Ground state of a quantum graph with one independent loop and seven Dirichlet ends

The wires are AB, AD, BM, EH, HI, LM, BO, CO, GO, LO, MO of length 1; AC, CE, DF, DG, GJ, HK, KL, EO, KO of length 2. On each, the Hamiltonian is −d²/dx². At an end marked O, ψ = 0. At the vertices A to M, ψ is continuous and its outgoing slopes add up to zero. Bound the lowest level λ₁.

Bounds are rounded outwards (lower ones down, upper ones up), and the tabulated energies are rounded up. Gaps come from the printed bounds.

The total length is 29, and cutting DF, GJ or HI would isolate a part from O, so rearrangement onto an interval with one free end gives λ₁ ≥ π²/3364 ≥ 0.00293.

The torsion function w solves −w″ = 1. Its vertex values, named after the vertices, obey Σ(own − neighbour's)/ℓ = Σℓ/2, summed over a vertex's wires, of lengths ℓ:

5A − 2B − C − 2D = 4
−2A + 6B − 2M = 3
−A + 4C − E = 5
−2A + 4D − F − G = 5
−C + 4E − 2H = 5
−D + F = 2
−D + 4G − J = 5
−2E + 5H − 2I − K = 4
−2H + 2I = 1
−G + J = 2
−H + 3K − L = 6
−K + 5L − 2M = 4
−2B − 2L + 6M = 3

So (A, B, C, D, E, F, G, H, I, J, K, L, M) = (3668, 2017, 2512, 4753, 3520, 5897, 2919, 4354, 4640, 4063, 3162, 1700, 1525)/572.

wire | ℓ | w, with x from the first end | maximum | ∫w | ∫w²
AB | 1 | 917/143 − 105x/44 − x²/2 | 6.413 at A | 5.05 | 26.2258
AC | 2 | 917/143 − 3x/286 − x²/2 | 6.413 at A | 11.47 | 66.5155
AD | 1 | 917/143 + 1371x/572 − x²/2 | 8.309 at D | 7.44 | 55.7195
BM | 1 | 2017/572 − 103x/286 − x²/2 | 3.526 at B | 124/39 | 10.1722
CE | 2 | 628/143 + 269x/143 − x²/2 | 6.161 at x = 269/143 | 370/33 | 63.4179
DF | 2 | 4753/572 + 2x − x²/2 | 10.31 at F | 19.29 | 186.6773
DG | 2 | 4753/572 − 345x/572 − x²/2 | 8.309 at D | 14.08 | 100.8705
EH | 1 | 80/13 + 280x/143 − x²/2 | 7.612 at H | 6.97 | 48.7065
GJ | 2 | 2919/572 + 2x − x²/2 | 7.103 at J | 12.87 | 83.5677
HI | 1 | 2177/286 + x − x²/2 | 8.112 at I | 7.95 | 63.1488
HK | 2 | 2177/286 − 6x/143 − x²/2 | 7.612 at H | 13.81 | 96.0783
KL | 2 | 1581/286 − 159x/572 − x²/2 | 5.528 at K | 55/6 | 43.1471
LM | 1 | 425/143 + 111x/572 − x²/2 | 2.991 at x = 111/572 | 2.90 | 8.4331
BO | 1 | 2017/572 − 1731x/572 − x²/2 | 3.526 at B | 1.85 | 4.4469
CO | 1 | 628/143 − 1113x/286 − x²/2 | 4.392 at C | 2.28 | 6.8030
EO | 2 | 80/13 − 27x/13 − x²/2 | 80/13 at E | 266/39 | 29.6158
GO | 1 | 2919/572 − 2633x/572 − x²/2 | 5.103 at G | 2.63 | 9.1143
KO | 2 | 1581/286 − 1009x/572 − x²/2 | 5.528 at K | 6.19 | 24.3243
LO | 1 | 425/143 − 707x/286 − x²/2 | 2.972 at L | 1.57 | 3.2003
MO | 1 | 1525/572 − 1239x/572 − x²/2 | 2.666 at M | 1.42 | 2.5998

For a positive function, the least value of −w″/w is a lower bound (Barta), so λ₁ ≥ 1/max w ≥ 0.09699. As a trial state, w gives λ₁ ≤ ∫w/∫w² ≈ 148.15/932.78, at most 0.1589.

Grounding one more vertex (ψ = 0 there) gives a lowest level of at most λ₂. The new torsion function peaks at 7.481 for A, 8.664 for B, 9.097 for C, 7.698 for D, 9.815 for E, 7.919 for F, 7.984 for G, 9.952 for H, 10.10 for I, 9.288 for J, 10.09 for K, 10.06 for L and 9.778 for M. With A grounded it has B = 2357/2216, C = 1439/554, D = 7/2, E = 1493/277, F = 11/2, G = 7/2, H = 7735/1108, I = 8289/1108, J = 11/2, K = 5721/1108, L = 695/277, M = 3747/2216 and peaks at I, so Barta gives λ₂ ≥ 0.133.

With more digits, the energy of w is 148.146/932.785 ≈ 0.15882, and its variance is 29/932.785 − 0.15882² ≈ 0.005866. Temple's inequality needs λ₂ above that energy, so 0.133 is of no use with w. Each further step solves −v″ = w and replaces w by v. The table gives its energy and variance, and Temple's bound both with λ₂ ≥ 0.133 and with λ₂ ≥ 0.197, which an exact count of levels proves.

step | upper | variance | lower, with 0.133 | with 0.197 | smaller gap/upper | time so far
1 | 0.15883 | 0.005866 | no bound | 0.0051 | 97% | <1 ms
2 | 0.1514 | 0.000301 | no bound | 0.1447 | 4.4% | 3 ms
3 | 0.1496 | 0.00011 | no bound | 0.1472 | 1.6% | 5 ms
4 | 0.1487 | 5.8×10⁻⁵ | no bound | 0.1474 | 0.87% | 9 ms

With the bound on λ₂ at 1.32 times the last energy, this converges slowly. On a wire of length ℓ, a solution of energy k² is fixed by its end values, which allows an exact count. The number of levels below k² is Σ⌊kℓ/π⌋ plus the number of negative Gaussian pivots of the vertex matrix with diagonal Σ cot kℓ and off-diagonals −1/sin kℓ.

Here every kℓ is below π, so only the pivots count.

k | pivots, A to M | count
0.384 | 5.99, 6.23, 4.13, 2.99, 4.02, 0.338, 2.40, 4.16, 0.763, 0.155, 1.29, 4.38, 0.034 | 0
0.3841 | 5.98, 6.23, 4.13, 2.99, 4.02, 0.337, 2.40, 4.16, 0.763, 0.153, 1.29, 4.38, −0.043 | 1

The count alone gives 0.147456 ≤ λ₁ ≤ 0.147533.